Ground state of 13 particles with the Coulomb repulsion 1/r on an open cylinder

13 identical classical particles lie on the cylinder ρ = 1, 0 ≤ z ≤ 1 (ρ is the distance from the z axis). Each of the 78 pairs adds v = 1/r, with r the straight-line distance. Enclose the lowest energy E₀ over all configurations.

Bounds are rounded outwards (lower ones down, upper ones up). Gaps come from the printed bounds, and shares of the gap are rounded so that they add up.

The tangent in r² at r = 1.65 gives v ≥ 0.90909 − 0.11131r² (rounded outwards). All points lie in a ball of squared radius 1.25, so Σ_pairs r² ≤ 211.25, and E₀ ≥ 47.39. A regular 13-gon at ρ = 1 has the distances 0.479, 0.929, 1.326, 1.646, 1.87, 1.985. Unrounded, they give v = 2.089, 1.076, 0.7540, 0.6075, 0.5348, 0.5037, so E₀ ≤ 72.4.

The best of 600 numerical descents (point group Cs), with its particles grouped by place on the meridian, and with distances and energies from the unrounded positions:
particles | ρ | z | azimuths φ (°) | nearest r | Σv within
6 | 1 | 0 | 14 74 133 193 253 314 | 0.99 to 1 | 10.9645
7 | 1 | 1 | 0 52 104 155 207 258 309 | 0.86 to 0.88 | 16.1342
Pairs between rows add 26.9887. The total, verified and rounded up, gives E₀ ≤ 54.088.

Let K(x, x′) = Σ_m K_m(s, s′) cos m(φ − φ′), s being the place on the meridian. If each K_m is a positive semidefinite form in a few functions of s, then Σ_ij K, with i = j included, is a sum of squares. Subtracting it and sharing the one-body terms among the pairs gives E₀ ≥ 78 min [v − 2K(x, x′) + W(x) + W(x′)] with W = −K(x, x)/12. With functions adapted to the trial configuration above, a semidefinite program picks K at sampled positions, and the minimum is then bounded rigorously on small cells that cover all positions. Its dual, the relaxed optimum, is a pair distribution that no configuration need have. The table gives its (uncertified) particle count and mean z in zones cut midway between the rows above. Gaps are relative to 13a|v′(a)| = 14.8, with a = 0.876 the median nearest distance.
functions for m = 0, 1, … | relaxed optimum | lower bound | gap | seconds
3 2 1 | 6.56 at ≈0, 6.44 at 1 | 51.28 | 19% | 6.1
3 2 2 2 1 | 6.5 at ≈0, 6.5 at 1 | 53.604 | 3.3% | 6.6
5 3 3 3 2 2 1 | 6.5 at ≈0, 6.5 at 1 | 53.954 | 0.91% | 6.9
6 5 4 4 4 4 3 3 2 1 | 6.5 at ≈0, 6.5 at 1 | 53.958 | 0.88% | 6.8
7 6 6 6 6 6 5 5 4 4 4 3 2 1 | 6.5 at ≈0, 6.5 at 1 | 53.968 | 0.81% | 8.7

A harmonic costs nothing on a thin ring where its own sum vanishes. On the trial's largest row, the unrounded angles give Σ_ij cos m(φ − φ′) = 0.002, 9×10⁻⁶, 8×10⁻⁸, 4×10⁻⁸, 1×10⁻⁵, 0.06, 48.84, 0.1, 0.0004, 3×10⁻⁶, 1×10⁻⁷, 4×10⁻⁶, 0.28 for m = 1 to 13. Of the best kernel's gap of 0.120 (with shares from unrounded values), 78% is the trial's Σ_ij K, led by m = 0 (66%) and m = 6 (8%). Passing from sampled positions to whole cells loses 1%, and the rest is pairs above the minimum.

The number n of particles with z < 0.5 is 6 in the trial and 6.5 in the best kernel's relaxed optimum. Once n is fixed, pairs with two, one or no particles there can have separate minima. For n = 6 a new kernel gives 15 × 0.644834 + 42 × 0.693475 + 21 × 0.72684 ≥ 54.062. One more kernel is made for n = 0 to 5 together and one for n = 7 to 13 together (22 s in all), and each n takes the best bound from any kernel, the earlier ones included:
n | E, at least
0 to 3 | 57.038
4 | 56.088
5 | 54.941
6 | 54.062
7 | 54.059
8 | 54.529
9 to 13 | 54.971
Bounds above 54.088 rule out all but n = 6 and 7 for a ground state. In all, 54.059 ≤ E₀ ≤ 54.088, a gap of 0.20% against the tangent's 45%.